One electron on the bare nuclei of C₄H₃NO₂ (SMILES O=Nc1ccoc1)

The 10 nuclei of C₄H₃NO₂ are fixed by this idealized Z-matrix, in bohr and degrees:
O1
N2 O1 2.35
C3 N2 2.75 O1 114.5
C4 C3 2.65 N2 128 O1 0
C5 C4 2.6 C3 105.5 N2 180
O6 C5 2.55 C4 110.5 C3 0
C7 O6 2.55 C5 107 C4 0
H8 C4 2.05 C3 128 N2 0
H9 C5 2.05 C4 134 C3 180
H10 C7 2.05 C3 134.5 N2 0
One nonrelativistic electron in ℝ³ has H = −½Δ − Σ Zᵢ/rᵢ in atomic units. We enclose the deepest levels of this ion, C₄H₃NO₂⁴⁹⁺.

Bounds are rounded outwards (lower ones down, upper ones up). Percentages come from the printed numbers.

Near a nucleus Z, the other 9 attract by Φ + U₁ + U₂ + …, where the multipole Uₗ has the angular mean square (Mₗrˡ)²/(2l+1), so M₁ is the field. Its 1s level should be near e = −Z²/2 − Φ. Distances are shown rounded, but all sums use them unrounded.
O1: Φ = 7/2.35 + 6/4.29 + 6/5.36 + 6/7.83 + 8/8.47 + 6/6.72 + 1/5.23 + 1/9.64 + 1/7.92 ≈ 8.521, so e ≈ −40.521. The fields, 1.3 from N2, 0.33 from C3, 0.21 from C4, 0.13 from C7 and 5 more, combine to M₁ = 2.00; M₂ = 0.601 and M₃ = 0.231.
N2: Φ = 8/2.35 + 6/2.75 + 6/4.85 + 6/6.87 + 8/6.85 + 6/4.73 + 1/5.63 + 1/8.87 + 1/5.65 ≈ 10.599, so e ≈ −35.099. The fields, 1.4 from O1, 0.79 from C3, 0.27 from C7, 0.25 from C4 and 5 more, combine to M₁ = 1.64; M₂ = 0.674 and M₃ = 0.329.
C3: Φ = 8/4.29 + 7/2.75 + 6/2.65 + 6/4.18 + 8/4.20 + 6/2.58 + 1/4.23 + 1/6.21 + 1/4.28 ≈ 12.965, so e ≈ −30.965. The fields, 0.93 from N2, 0.90 from C7, 0.85 from C4, 0.45 from O6 and 5 more, combine to M₁ = 0.558; M₂ = 0.729 and M₃ = 0.273.
C4: Φ = 8/5.36 + 7/4.85 + 6/2.65 + 6/2.6 + 8/4.23 + 6/4.21 + 1/2.05 + 1/4.29 + 1/6.24 ≈ 11.706, so e ≈ −29.706. The fields, 0.89 from C5, 0.85 from C3, 0.45 from O6, 0.34 from C7 and 5 more, combine to M₁ = 1.65; M₂ = 0.550 and M₃ = 0.229.
C5: Φ = 8/7.83 + 7/6.87 + 6/4.18 + 6/2.6 + 8/2.55 + 6/4.10 + 1/4.16 + 1/2.05 + 1/5.99 ≈ 11.280, so e ≈ −29.280. The fields, 1.2 from O6, 0.89 from C4, 0.36 from C7, 0.34 from C3 and 5 more, combine to M₁ = 1.91; M₂ = 0.587 and M₃ = 0.291.
O6: Φ = 8/8.47 + 7/6.85 + 6/4.20 + 6/4.23 + 2×6/2.55 + 1/6.20 + 2×1/3.90 ≈ 10.191, so e ≈ −42.191. The fields, 0.92 from C5, 0.92 from C7, 0.34 from C3, 0.34 from C4 and 5 more, combine to M₁ = 2.02; M₂ = 0.485 and M₃ = 0.234.
C7: Φ = 8/6.72 + 7/4.73 + 6/2.58 + 6/4.21 + 6/4.10 + 8/2.55 + 1/6.20 + 1/5.99 + 1/2.05 ≈ 11.836, so e ≈ −29.836. The fields, 1.2 from O6, 0.90 from C3, 0.36 from C5, 0.34 from C4 and 5 more, combine to M₁ = 1.80; M₂ = 0.619 and M₃ = 0.299.

Cutting space into disjoint balls and their exterior, with Neumann conditions, lowers every level. For a nucleus alone in a ball of radius d, the slopes of hydrogen's regular s and p solutions at Zd give floors, in units of Z²: O (d = 0.7) has its first two levels above −0.503×64 and −0.181×64; N (d = 0.8) has its first two levels above −0.503×49 and −0.181×49; C (d = 0.9) has its first two levels above −0.504×36 and −0.183×36; H (d = 0.6) has no level under −2.557. In C3's ball the others attract by at most Σ Z/(distance − 0.9) ≈ 8/3.39 + 7/1.85 + 6/1.75 + 6/3.28 + 8/3.30 + 6/1.68 + 1/3.33 + 1/5.31 + 1/3.38, which rounds up to 18.2. The exterior's potential is harmonic, so it is lowest on some ball's surface. For each ball, here are that attraction, the floors under its first two levels, and the floor under the potential on its surface.
ball | others | first | second | surface
O1 | 10.6 | −42.8 | −22.2 | −22.1
N2 | 14.1 | −38.8 | −23.0 | −22.9
C3 | 18.2 | −36.4 | −24.8 | −24.9
C4 | 16.1 | −34.3 | −22.7 | −22.8
C5 | 15.8 | −34.0 | −22.4 | −22.5
O6 | 12.9 | −45.1 | −24.5 | −24.4
C7 | 16.6 | −34.8 | −23.2 | −23.3
H8 (the worst H) | 13.5 | −16.1 | – | −15.2
So at most 7 levels lie under ρ = −24.9, set by C3's surface, and the ground energy is at least −45.1, against −1250 for the united atom.

With that count, Temple's lower bound lies about σ²/(−24.9 − e) under the energy of a trial function with variance σ². A plain 1s has σ² ≈ M₁²/Z² + 9M₂²/2Z⁴ + 45M₃²/Z⁶. The factor 1 + Σ Uₗ(1/(lZ²) + r/((l+1)Z)), over l ≤ L, cancels those multipoles and gains about 9M₁²/4Z⁴ + 15M₂²/2Z⁶ + 525M₃²/8Z⁸.
O1: σ² ≈ 2.00²/64 + 0.601²/910 + 0.231²/5825 ≈ 0.063, and with every remainder bounded it is at most 0.064, costing 0.064/15.6 = 0.0041. Polarizing gains 0.0022 + 1.0×10⁻⁵ + 2.1×10⁻⁷, and leaves σ² ≤ 0.00060, 5.3×10⁻⁵, 4.0×10⁻⁵ for L = 1, 2, 3.
N2: σ² ≈ 1.64²/49 + 0.674²/534 + 0.329²/2614 ≈ 0.056, and with every remainder bounded it is at most 0.057, costing 0.057/10.2 = 0.0056. Polarizing gains 0.0025 + 2.9×10⁻⁵ + 1.2×10⁻⁶, and leaves σ² ≤ 0.00095, 0.00012, 5.5×10⁻⁵ for L = 1, 2, 3.
C3: σ² ≈ 0.558²/36 + 0.729²/288 + 0.273²/1037 ≈ 0.011, and with every remainder bounded it is at most 0.011, costing 0.011/6.07 = 0.0018. Polarizing gains 0.00054 + 8.5×10⁻⁵ + 2.9×10⁻⁶, and leaves σ² ≤ 0.0021, 9.2×10⁻⁵, 1.5×10⁻⁵ for L = 1, 2, 3.
C4: σ² ≈ 1.65²/36 + 0.550²/288 + 0.229²/1037 ≈ 0.077, and with every remainder bounded it is at most 0.077, costing 0.077/4.81 = 0.016. Polarizing gains 0.0047 + 4.9×10⁻⁵ + 2.0×10⁻⁶, and leaves σ² ≤ 0.0016, 0.00027, 0.00020 for L = 1, 2, 3.
C5: σ² ≈ 1.91²/36 + 0.587²/288 + 0.291²/1037 ≈ 0.10, and with every remainder bounded it is at most 0.11, costing 0.11/4.38 = 0.025. Polarizing gains 0.0063 + 5.5×10⁻⁵ + 3.3×10⁻⁶, and leaves σ² ≤ 0.0021, 0.00047, 0.00036 for L = 1, 2, 3.
O6: σ² ≈ 2.02²/64 + 0.485²/910 + 0.234²/5825 ≈ 0.064, and with every remainder bounded it is at most 0.065, costing 0.065/17.3 = 0.0038. Polarizing gains 0.0022 + 6.7×10⁻⁶ + 2.1×10⁻⁷, and leaves σ² ≤ 0.00036, 5.0×10⁻⁵, 3.8×10⁻⁵ for L = 1, 2, 3.
C7: σ² ≈ 1.80²/36 + 0.619²/288 + 0.299²/1037 ≈ 0.091, and with every remainder bounded it is at most 0.092, costing 0.092/4.94 = 0.019. Polarizing gains 0.0056 + 6.2×10⁻⁵ + 3.5×10⁻⁶, and leaves σ² ≤ 0.0021, 0.00041, 0.00029 for L = 1, 2, 3.

Lehmann's method treats the 7 functions together: if (H−λ)(H−ρ) is negative on the span of m of them, m levels lie between λ and ρ. Terms between sites are bounded by Cauchy–Schwarz. This and Ritz's upper bounds take 1.0 s of interval arithmetic. The table has each level's enclosure without polarization, its widths before rounding as L grows, and the best enclosure.
level | near | L=0 | widths at L=1, 2, 3 | best | width/Φ
1 | O6 | [−42.1950, −42.1912] | 2×10⁻⁵, 3×10⁻⁶, 2×10⁻⁶ | [−42.193523, −42.193520] | 3×10⁻⁵%
2 | O1 | [−40.5248, −40.5206] | 4×10⁻⁵, 3×10⁻⁶, 2×10⁻⁶ | [−40.522888, −40.522884] | 5×10⁻⁵%
3 | N2 | [−35.1042, −35.0986] | 9×10⁻⁵, 1×10⁻⁵, 5×10⁻⁶ | [−35.101247, −35.101242] | 5×10⁻⁵%
4 | C3 | [−30.9670, −30.9652] | 0.0003, 2×10⁻⁵, 3×10⁻⁶ | [−30.965842, −30.965838] | 3×10⁻⁵%
5 | C7 | [−29.856, −29.836] | 0.0004, 8×10⁻⁵, 5×10⁻⁵ | [−29.84220, −29.84213] | 0.0006%
6 | C4 | [−29.723, −29.706] | 0.0003, 5×10⁻⁵, 4×10⁻⁵ | [−29.71087, −29.71082] | 0.0004%
7 | C5 | [−29.304, −29.280] | 0.0005, 0.0001, 8×10⁻⁵ | [−29.28664, −29.28655] | 0.0008%

The O levels spread over at least 1.67, from O6 up to O1. The C levels spread over at least 1.67, from C3 up to C5. To more digits C5's e is in [−29.2801119, −29.2801118], so level 7 lies between 0.00643 and 0.00653 below it. The balls' −45.1 was 6.9% too low.